Effective mass along ∇y from the ground state's density, in a base-centred orthorhombic lattice with space group Cmcm

In the infinite continuum, H = −∇² + (∇²√ρ)/√ρ has ground state √ρ, where

ρ = 1 − 0.2 C₁ + 0.6 C₂
C₁ = cos x sin y sin z
C₂ = cos x cos y cos 2z

The coordinates are the phases of the reciprocal basis vectors, in which ∇² = ∂x² + 1.5∂y² + 0.5∂z². For small k along ∇y the lowest band is φ|k|². Bound φ = m/m*, which is also a mean-field condensate's superfluid fraction at this density.

Bounds are rounded outwards (lower ones down, upper ones up). Percentages come from the printed numbers.

For periodic u, the state √ρ exp(iκ(y + u)) has energy κ²J, where J = ⟨ρ|∇(y + u)|²⟩ is a mean over the cell. The best u is exact to order κ², so φ = min J/1.5. Subdividing the cell proves 0.36 ≤ ρ ≤ 1.64, so φ ≥ 0.36. By Cauchy–Schwarz, any conserved current also gives a lower bound. A uniform one gives φ ≥ 1/⟨1/ρ⟩ ≥ 0.94, and straight streamlines (Leggett) the mean of each line's harmonic mean, φ ≥ 0.94. At fixed y, ρ averages to 1, so no u(y) improves on φ ≤ 1.

Any u has a residual r = ∇·ρ∇(y + u), and correcting it would lower J by exactly ⟨r (−∇·ρ∇)⁻¹ r⟩. Replacing ρ there by its extremes puts the minimum between J − R/0.36 and J − R/1.64, where R = ⟨r (−∇²)⁻¹ r⟩. These 16 waves are needed, with −∇²f = tf:

wave | t | mean square
f₁ = cos x cos y sin z | 3 | 1/8
f₂ = cos x sin y cos 2z | 4.5 | 1/8
f₃ = sin z | 0.5 | 1/2
f₄ = cos 2x sin z | 4.5 | 1/4
f₅ = sin 3z | 4.5 | 1/2
f₆ = sin 2y | 6 | 1/2
f₇ = cos 2y sin z | 6.5 | 1/4
f₈ = sin 2y cos 2z | 8 | 1/4
f₉ = cos 2x sin 3z | 8.5 | 1/4
f₁₀ = cos 2x sin 2y | 10 | 1/4
f₁₁ = cos 2x cos 2y sin z | 10.5 | 1/8
f₁₂ = cos 2y sin 3z | 10.5 | 1/4
f₁₃ = cos 2x sin 2y cos 2z | 12 | 1/8
f₁₄ = sin 2y cos 4z | 14 | 1/4
f₁₅ = cos 2x cos 2y sin 3z | 14.5 | 1/8
f₁₆ = cos 2x sin 2y cos 4z | 18 | 1/8

∇y·∇C₁ = 1.5 f₁ and ∇y·∇C₂ = −1.5 f₂. So u = 0 has r = −0.3 f₁ − 0.9 f₂ and R = 0.3²×(1/8)/3 + 0.9²×(1/8)/4.5 ≈ 0.02625, giving 0.951 ≤ φ ≤ 0.990. Next vary u in f₁ and f₂.

−∇·(C₁∇f₁) = (3/8) f₆ − (1/2) f₈ + (5/8) f₁₀ − (3/4) f₁₃
−∇·(C₂∇f₁) = (1/16) f₃ − (3/16) f₄ + (3/16) f₅ − (5/16) f₇ + (7/16) f₉ − (9/16) f₁₁ + (9/16) f₁₂ + (13/16) f₁₅
−∇·(C₁∇f₂) = −(1/8) f₃ − (3/8) f₄ + (3/8) f₅ + (1/2) f₇ + (5/8) f₉ + (3/4) f₁₁ − (3/4) f₁₂ − f₁₅
−∇·(C₂∇f₂) = (3/8) f₆ + (5/8) f₁₀ + (7/8) f₁₄ + (9/8) f₁₆

With coefficients c₁ and c₂, J = 1.5 + 0.075 c₁ + 0.225 c₂ + 0.375 c₁² + 0.5625 c₂². Near its minimum, u = −0.1 f₁ − 0.2 f₂ has J ≈ 1.47375 and
r = 0.00875 f₃ + 0.00375 f₄ − 0.00375 f₅ + 0.0375 f₆ − 0.03875 f₇ + 0.01 f₈ + 0.00125 f₉ + 0.0625 f₁₀ − 0.06375 f₁₁ + 0.06375 f₁₂ + 0.015 f₁₃ + 0.105 f₁₄ + 0.08875 f₁₅ + 0.135 f₁₆.
Then R ≈ 0.000894 (its largest parts being 22% from f₁₄, 14% from f₁₆ and 13% from f₆), so 0.9808 ≤ φ ≤ 0.9822. The best u has the symmetry of ∇y·∇ρ, and all such waves up to a cutoff give:

symmetrized waves in u | J/1.5 ≤ | φ ≥ | φ ≤ | width/(1 − φ) | time
6 with t ≤ 4.5 | 0.9825 | 0.9809 | 0.9822 | 7.2% | 1 ms
16 with t ≤ 10.5 | 0.98217 | 0.98136 | 0.98199 | 3.5% | 0.8 ms
36 with t ≤ 22 | 0.981856 | 0.981813 | 0.981847 | 0.19% | 1 ms
80 with t ≤ 36.5 | 0.9818395 | 0.9818350 | 0.9818385 | 0.019% | 6 ms
180 with t ≤ 63 | 0.98183752 | 0.98183733 | 0.98183748 | 0.00083% | 12 ms

So 1.01849849 ≤ m*/m ≤ 1.01849866. Second order in ρ − 1 gives 1 − 0.02625/1.5, which is provably too high, by about 3.6% of 1 − φ. Along ∇x, φ lies in [0.9880, 0.9881], so that direction is lighter. Along ∇z, φ lies in [0.9783, 0.9784], so that direction is heavier.

Changing the modulation gives:

ρ | second order | certified φ
1 − 0.1 C₁ + 0.3 C₂ | 0.9956 | [0.9955, 0.9956]
1 + 0.6 C₂ | 0.9850 | [0.9845, 0.9846]
1 − 0.2 C₁ | 0.9975 | [0.9974, 0.9975]